Quantum bond vibrations in a C₂₀H₁₄⁺ skeleton with one four-membered ring, one six-membered ring and two eight-membered rings

In a Su–Schrieffer–Heeger model without Coulomb terms, 19 π electrons in all, each of spin ½, move on 20 carbon atoms, bonded along 1–2–3–4–5–6–7–8–9–10–1, 5–8, 6–14–15–16–17–18–19–20–13–14, 7–11–12–13. The one-electron matrix h has −t on each of the 23 bonds, and each t is the coordinate of its own untruncated oscillator, with the potential (t − 1)²/κ and the quantum ω. In units of an unstrained bond's hopping, κ = 0.5 and ω = 0.1. Enclose the ground energy E, counted from the free oscillators' zero-point energy.

Bounds are rounded outwards (lower ones down, upper ones up), and both terms of a bond's energy are rounded so as to lower it. The tables' gaps come from the printed numbers.

At t = 1, det(x + h) = x²(x² − 2)(x¹⁶ − 21x¹⁴ + 177x¹² − 776x¹⁰ + 1906x⁸ − 2610x⁶ + 1842x⁴ − 544x² + 36). The occupied Hückel levels are −2.575, −2.087, −1.781, −1.608, −1.512, −1.414, −1.151, −0.744, −0.301, 0, the last singly, which before rounding give −26.347. A Lewis structure that doubles 1–10, 2–3, 4–5, 6–7, 8–9, 11–12, 13–20, 14–15, 16–17, at t = 1.5, gives E ≤ −9·2.5 = −22.5.

At any geometry the electrons' energy is at least −tr|X| − μ, with X = h − μ, and tr|X| ≤ tr(A + XA⁻¹X)/2 for every matrix A > 0. That is quadratic in the t's, so H lies above a set of softened harmonic oscillators. For μ = 0 and a diagonal A, each atom adds −A/2. A bond gains −ct², with c the mean of 1/A on its two atoms, and its ground energy is −c/(1 − κc) + (ω/2)(√(1 − κc) − 1).
A = 2, as in McClelland's bound, gives E ≥ −20·1 − 23(0.6667 + 0.0067) = −35.4882. Better, take A = 1.9 on the 14 atoms with two bonds and 2.3 on the six atoms with three bonds:
eleven bonds of type 2–2: c = 10/19, 1 − κc = 14/19, energy −0.7143 − 0.0071
six bonds of type 2–3: c = 210/437, 1 − κc = 332/437, energy −0.6326 − 0.0065
six bonds of type 3–3: c = 10/23, 1 − κc = 18/23, energy −0.5556 − 0.0058
So E ≥ −(14·1.9 + 6·2.3)/2 − 11·0.7214 − 6·0.6391 − 6·0.5614 = −35.3384.

From above, relaxing the bonds to t = 1 + κp, with p the bond order, moves the levels to −3.23, −2.68, −2.33, −2.08, −1.98, −1.85, −1.51, −0.96, −0.50, −0.14, at an elastic cost of 4.029. From the unrounded levels, that determinant gives E ≤ −30.342, and mixing in states with one phonon and one electron–hole pair gives E ≤ −30.411 (60 ms). The tables give upper minus lower bound relative to the upper bound's gain over Hückel, here 4.064. The choice A = |X|, with μ at the Fermi level, makes the inequality exact at one geometry, but here μ lies on the half-filled level, so |X| is singular. The first two rows are worked above, and the last bound is a separate certificate with a full matrix A.
A | E ≥ | gap
a number | −35.4882 | 125%
by number of bonds | −35.3384 | 121%
optimized (30 ms) | −30.822 | 10%

The optimized A leaves frequencies of 0.42 to 0.89 times ω. Against the determinant it loses 0.480, 26% of that in the potential's minimum and 74% in zero-point energy, while the phonon admixture gains 0.069. Uncertified:
bonds | relaxed t | mean t in the lower bound
1–2 | 1.25 | 1.28
1–10, 2–3, 4–5, 8–9 | 1.37 | 1.34
3–4, 9–10 | 1.25 | 1.27
5–6 | 1.22 | 1.22
5–8 | 1.12 | 1.14
6–7, 7–8 | 1.23 | 1.22
6–14 | 1.30 | 1.30
7–11, 12–13 | 1.31 | 1.31
11–12 | 1.33 | 1.33
13–14 | 1.26 | 1.24
13–20 | 1.20 | 1.22
14–15 | 1.21 | 1.22
15–16, 19–20 | 1.40 | 1.38
16–17, 18–19 | 1.22 | 1.24
17–18 | 1.39 | 1.37

one change | range of relaxed t | E ≥, optimized A | E ≤ | gap
ω = 0.03 | as above | −30.551 | −30.364 | 4.7%
ω = 0.3 | as above | −31.452 | −30.521 | 22%
ω = 0.5 | as above | −31.999 | −30.611 | 33%
ω = 1 | as above | −33.201 | −30.782 | 55%
κ = 0.1 | 1.03 to 1.08 | −27.310 | −27.158 | 19%
κ = 0.2 | 1.05 to 1.16 | −28.199 | −27.969 | 14%
κ = 0.3 | 1.07 to 1.24 | −29.077 | −28.782 | 12%
κ = 1.2 | 1.30 to 2.04 | −36.967 | −36.169 | 8.1%
κ = 1.5 | 1.40 to 2.34 | −39.656 | −38.670 | 8.0%